Bounds from concavity in the spinless t–V model on the chain at n = 3/8

Spinless fermions move on an infinite one-dimensional lattice. The bonds are j–(j+1). Each site has two bonds.

  H = Σ_bonds [−t T_ij + V n_i n_j],

with T_ij = c†_i c_j + h.c. and n_i = c†_i c_i. Here t = 1 and V = 3. There are n = 3/8 fermions per site, and e is the ground-state energy per site. What do energy bounds at other values of V prove about w = ⟨∂H/∂V⟩ per site, in any ground state at V = 3?

Bounds on e and w are rounded outwards (lower ones down, upper ones up). Gaps come from the printed numbers.

Here w = ⟨n_i n_j⟩, averaged over equivalent terms. The ground state at V = 3 is a trial state at any other V, so e(V) ≤ e(3) + (V − 3)w. A lower bound at a larger V therefore limits w from below, and one at a smaller V from above.

Lower bounds come from Anderson's argument. In a symmetry-averaged state equivalent terms have equal means, so one cell of H − μ Σ n_i has the same mean as any cluster operator h with the same total coefficient for each type of term. That mean is at least the lowest level of h over all particle numbers. The coefficients are optimized on the sites 0 1 2 3 4 5, and then on 0 1 2 3 4 5 6 7 8 9 10 11 12, in 1 s a point. Upper bounds are from matrix-product states of bond dimension up to 56. The gap between the two is given relative to the energy that the upper bound gains over uncorrelated sites, filled at random.

At V = 3, with sites numbered from 1 as listed, the coefficients on six sites, at μ = 0.42, round to
  h = −0.19(T_12 + T_56)/2 − 0.49(T_23 + T_45)/2 − 0.32 T_34 + 0.7(n_1 n_2 + n_5 n_6)/2 + 1.42(n_2 n_3 + n_4 n_5)/2 + 0.88 n_3 n_4 − 0.12(n_1 + n_6)/2 − 0.15(n_2 + n_5)/2 − 0.15(n_3 + n_4)/2.
With 0, 1, 2, … fermions the lowest levels are about 0.00, −0.53, −0.681, −0.676, −0.32, 0.68, 2.58. The proved minimum gives e ≥ −0.6810 + 0.42 × 0.375 = −0.5235. A separate certificate, not shown, has less rounded coefficients, and its own minimum over all particle numbers gives −0.5222.

At V = 6, the coefficients on six sites, at μ = 0.88, round to
  h = −0.18(T_12 + T_56)/2 − 0.5(T_23 + T_45)/2 − 0.32 T_34 + 1.46(n_1 n_2 + n_5 n_6)/2 + 2.77(n_2 n_3 + n_4 n_5)/2 + 1.77 n_3 n_4 − 0.18(n_1 + n_6)/2 − 0.3(n_2 + n_5)/2 − 0.4(n_3 + n_4)/2.
The levels are about 0.00, −0.65, −0.820, −0.814, −0.08, 1.80, 5.12. The proved minimum gives e ≥ −0.8200 + 0.88 × 0.375 = −0.4900. A separate certificate with less rounded coefficients gives −0.4883.

The table's other lower bounds, including all those on 13 sites, come from separate certificates that are not shown. Unless stated otherwise, what follows uses the better lower bound in each row.
V | lower bound, 6 sites | lower bound, 13 sites | upper bound | uncorrelated sites | gap
0 | −0.6103 | −0.5937 | – | – | –
0.75 | −0.5790 | −0.5589 | – | – | –
1.5 | −0.5550 | −0.5322 | −0.5246 | 0.2109 | 1.0%
2.25 | −0.5366 | −0.5114 | – | – | –
3 | −0.5222 | −0.4952 | −0.4865 | 0.4219 | 0.96%
4.5 | −0.5019 | −0.4721 | – | – | –
6 | −0.4883 | −0.4568 | −0.4470 | 0.8438 | 0.76%
9 | −0.4718 | −0.4382 | – | – | –
12 | −0.4621 | −0.4273 | – | – | –

The chords from V = 3 are:
  to 0: w ≤ (−0.4865 + 0.5937)/3 ≤ 0.036
  to 0.75: w ≤ (−0.4865 + 0.5589)/2.25 ≤ 0.033
  to 1.5: w ≤ (−0.4865 + 0.5322)/1.5 ≤ 0.031
  to 2.25: w ≤ (−0.4865 + 0.5114)/0.75 ≤ 0.034
  to 4.5: w ≥ (−0.4721 + 0.4865)/1.5 ≥ 0.009
  to 6: w ≥ (−0.4568 + 0.4865)/3 ≥ 0.009
  to 9: w ≥ (−0.4382 + 0.4865)/6 ≥ 0.008
  to 12: w ≥ (−0.4273 + 0.4865)/9 ≥ 0.006
So 0.009 ≤ w ≤ 0.031, from V = 6 and 1.5. The trial state has 0.020 (uncertified). With six sites the range is 0.002 to 0.042. The short chord to 2.25 is not the best, and over so small a step the gap 0.0087 amounts to 0.012 in w.

At V = 1.5 the best chords go to 3 and 0.75: w ≥ (−0.4952 + 0.5246)/1.5 ≥ 0.019 and w ≤ (−0.5246 + 0.5589)/0.75 ≤ 0.046, against 0.032 in the trial state.
At V = 6 the best chords go to 12 and 3: w ≥ (−0.4273 + 0.4470)/6 ≥ 0.003 and w ≤ (−0.4470 + 0.4952)/3 ≤ 0.017, against 0.009 in the trial state.
Thus w falls by at least 0.002 from V = 1.5 to 6. Concavity also fills in the table: e(3.75) is at least the average of −0.4952 and −0.4721, so at least −0.4837, and at most −0.4865 + 0.75 × (0.031) ≤ −0.4632.